Relaxation rate of a facilitated spin chain

In equilibrium the sites of an infinite chain independently hold 0 or 1, with probabilities 1/2 and 1/2. Site i is redrawn at rate 1 if at least one of the sets {i + 1} and {i − 1, i + 2} holds only 1's, and is frozen otherwise. Bound the generator's gap Δ.

All bounds are rounded outwards (lower ones down, upper ones up). The percentage width comes from the printed bounds, as does the percentage after “at least”, which is rounded down.

Minus the generator is H = Σhᵢ, where hᵢ = g(1 − average over site i), and the rate g depends on the context, which is written with a dot for that site. A site with 11 on its right is always mobile, so that string can spread to free any site, and only constants are invariant.

On 2 free sites (in parentheses) between fixed ones, the nonzero blocks of H are
0(00,01,10,11)10 (and 1 more with this spectrum): [[1,−1,0,0], [−1,2,0,−1], [0,0,1,−1], [0,−1,−1,2]]/2, characteristic polynomial x(x − 1)(2x² − 4x + 1), eigenvalues 0, (2 − √2)/2, 1, (2 + √2)/2
0(01,11)00 (and 1 more with this spectrum): [[1,−1], [−1,1]]/2, eigenvalues 0, 1
0(01,10,11)01 (and 1 more with this spectrum): [[1,0,−1], [0,1,−1], [−1,−1,2]]/2, eigenvalues 0, 1/2, 3/2
1(00,01,10,11)10 (and 1 more with this spectrum): [[2,−1,−1,0], [−1,2,0,−1], [−1,0,2,−1], [0,−1,−1,2]]/2, eigenvalues 0, 1 (×2), 2

On 3 free sites, the slowest blocks of H are
0(000,001,010,011,100,101,110,111)10 (and 1 more with this spectrum): [[1,−1,0,0,0,0,0,0], [−1,2,0,−1,0,0,0,0], [0,0,2,−1,0,0,−1,0], [0,−1,−1,3,0,0,0,−1], [0,0,0,0,2,−1,−1,0], [0,0,0,0,−1,2,0,−1], [0,0,−1,0,−1,0,3,−1], [0,0,0,−1,0,−1,−1,3]]/2, characteristic polynomial x(x − 1)(2x − 3)(8x⁵ − 52x⁴ + 120x³ − 118x² + 46x − 5), eigenvalues 0, 0.173, 0.587, 1, 1.26, …
0(001,011,101,111)00: [[1,−1,0,0], [−1,2,0,−1], [0,0,1,−1], [0,−1,−1,2]]/2, characteristic polynomial x(x − 1)(2x² − 4x + 1), eigenvalues 0, (2 − √2)/2, 1, (2 + √2)/2

Upper bounds. A test function Σₓe^(ikx)uₓ gives Δ ≤ f/S, its Dirichlet form over its variance, per site. Below, [w] is 1 where the string w occurs and 0 elsewhere. For u = [000000] at k = 0, f sums probability × rate × |change|² over one direction of each move that contributes: 00000(1→0)1 1/128 × 1/2 × 1. S is the Fourier sum of the covariances at all distances. The best few distinct bounds from each length of string, with k the best multiple of π/2 or π/3 for each u:
u | mean | covariance at distance 0, 1, … | k | S | f | Δ ≤
[0] | 1/2 | 1/4 | 0 | 1/4 | 5/32 | 5/8
[00] | 1/4 | 3/16, 1/16 | 0 | 5/16 | 3/32 | 3/10
[10] | 1/4 | 3/16, −1/16 | π | 5/16 | 3/16 | 3/5
[000] | 1/8 | 7/64, 3/64, 1/64 | 0 | 15/64 | 1/32 | 2/15
[100] | 1/8 | 7/64, −1/64, −1/64 | π/2 | 9/64 | 1/16 | 4/9
[0000] | 1/16 | 15/256, 7/256, 3/256, 1/256 | 0 | 37/256 | 1/64 | 4/37
[00000] | 1/32 | 31/1024, 15/1024, 7/1024, 3/1024, … | 0 | 83/1024 | 1/128 | 8/83
[000000] | 1/64 | 63/4096, 31/4096, 15/4096, 7/4096, … | 0 | 177/4096 | 1/256 | 16/177
Optimizing u on 2, 3, 7, 9 sites (2, 4, 64, 256 parameters, 0.4 s) gives Δ ≤ 0.279, 0.120, 0.0587, 0.0509 at k = 0.

Lower bounds. Let εₘ be the least nonzero level of m consecutive terms with the worst fixed boundary. Terms more than 2 apart commute, so their products are ≥ 0, and ‖h‖ ≤ 1. Squaring the block and adding its translates, as Knabe did, then gives Δ ≥ (mεₘ − 2²)/(m − 2), which no length below makes positive. More flexibly, a semidefinite program makes Σᵢⱼhᵢhⱼ/(m − |i − j|) − γΣhᵢ/m + Y⊗1 − 1⊗Y ≥ 0 on the block, where Y acts on the excited states of m − 1 terms, within each class of strings that they connect. Over all translates Y cancels and only distant products are missing, so H² ≥ γH and Δ ≥ γ.
m | largest matrix | εₘ ≥ | that boundary | unknowns in Y | γ | seconds
3 | 8 | 0.1728 | 0…10 | 32 | fails (≈ −0.10) | 0.04
4 | 16 | 0.1185 | 0…10 | 156 | 0.0113 | 0.1
5 | 32 | 0.0910 | 0…10 | 684 | 0.0260 | 0.4
6 | 64 | 0.0755 | 0…10 | 2860 | 0.0305 | 8
7 | 128 | 0.0659 | 0…10 | – | not run | 0.08
8 | 256 | 0.0593 | 0…10 | – | not run | 0.3

What mattered at m = 5. Each version of that inequality is limited by a worst block state (uncertified), whose products at distance 0, 1, … add up to about the best γ, in units of its energy. With Y = 0 it has 10, 7, 33, 37, 13% of its energy on successive terms (averaged over degenerate states), whereas Y forces equal shares.
version | % of its energy in the leading contexts | products by distance | γ
Y = 0 | 0·11: 64, 0·10: 16, 1·01: 13, 1·11: 4, the rest: 3 | 1.000, −0.794, −0.431, 0.067, 0.003 | none
no products beyond distance 2 | 0·11: 55, 0·10: 22, 1·01: 12, 1·11: 6, the rest: 5 | 1.000, −0.862, −0.159 | none
full | 0·11: 64, 0·10: 23, 1·11: 5, 1·01: 4, the rest: 4 | 1.0000, −1.0272, 0.0410, 0.0088, 0.0035 | 0.0260

So 0.0305 ≤ Δ ≤ 0.0509, a width of 40% of the upper bound. The level ε₈ exceeds Δ by at least 16%.